31 electrons with spin and two valleys in a two-dimensional parabolic dot

N = 31 electrons with spin and two valleys have H = Σ½(pᵢ² + rᵢ²) + ΣV(rᵢⱼ) on ℝ², in oscillator units, with V = 2/r for each of 465 pair distances r. E is the ground-state energy.

Bounds are rounded outwards (lower ones down, upper ones up), and the constants in the tangent bound in the safe direction. Gaps come from the printed numbers.

Filling shells gives 4 × 1 + 8 × 2 + 12 × 3 + 7 × 4 = 84 for V = 0, of which 83 is internal. Keeping fractions x of the internal kinetic energy and y of the trap leaves 83√(xy).

Tangent: convexity in r² gives 1/r ≥ 3/(2 × 4.1) − r²/(2 × 4.1³). Over 465 pairs that uses 31 × 2/4.1³ ≤ 0.89959 of the trap, so E ≥ 1 + 83√0.10041 + 1395/4.1, at least 367.54.

Pairs: give them 0.8 of the kinetic energy and 0.98 of the trap, as 1.6p²/31 + 0.98r²/62 + 2/r each. Its levels are certified to be at least 0.8021 if even and 0.8055 if odd, and the Young diagram [4⁷,3] allows the most even pairs, (465 − 60)/2 = 202.5. So E ≥ 1 + 83√(0.2 × 0.02) + 202.5 × 0.8021 + 262.5 × 0.8055 ≥ 380.11. Giving them everything, as Hall and Post do, yields 380.42, which is better.

Onsager: centre a countercharge 31 on the centre of mass, ρ = 0, with surface density ∝ √(5.45² − ρ²). In the plane its potential is at least 23.25π(1 − ρ²/59.405)/5.45, and its self-energy is 288.3π/5.45. Spreading each electron on a sphere of radius 5.45/√93 costs at most √93/5.45. As field energy is positive, ΣV + 0.90243 × ½Σρᵢ² ≥ 2 × (249.281 − 54.854) up to rounding, so E ≥ 1 + 83√0.09757 + 388.854, at least 415.78.

From above, average the C(16, 7) determinants of least quanta at internal frequency Ω. By relative quanta q, with 1/r in units of √(πΩ/2):
q | pairs | ⟨1/r⟩ | product
0 | 5541/64 | 1 | 86.578
1 | 2485/16 | 1/2 | 77.656
2 | 5121/64 | 1/2 | 40.008
3 | 181/2 | 3/8 | 33.938
4 | 1959/64 | 3/8 | 11.479
5 | 315/16 | 5/16 | 6.152
6 | 147/64 | 5/16 | 0.718
The sum is 256.529, so the energy is 1 + 41.5(Ω + 1/Ω) + 643.023√Ω, and Ω = 0.25 gives E ≤ 498.89.

Relative to the shift 498.89 − 84, the gaps are 32% for the tangent, 29% for pairs and 20% for Onsager, so 415.78 ≤ E ≤ 498.89.

For other N:
N | free | tangent point | tangent bound | radius | Onsager | Ω | upper
15 | 29 | 3.25 | 107.86 | 4.35 | 111.50 | 0.28 | 145.84
30 | 80 | 4.05 | 347.80 | 5.35 | 392.14 | 0.25 | 472.01
32 | 88 | 4.15 | 387.68 | 5.5 | 440.02 | 0.24 | 526.29
62 | 232 | 5.15 | 1172.68 | 6.75 | 1412.28 | 0.21 | 1601.92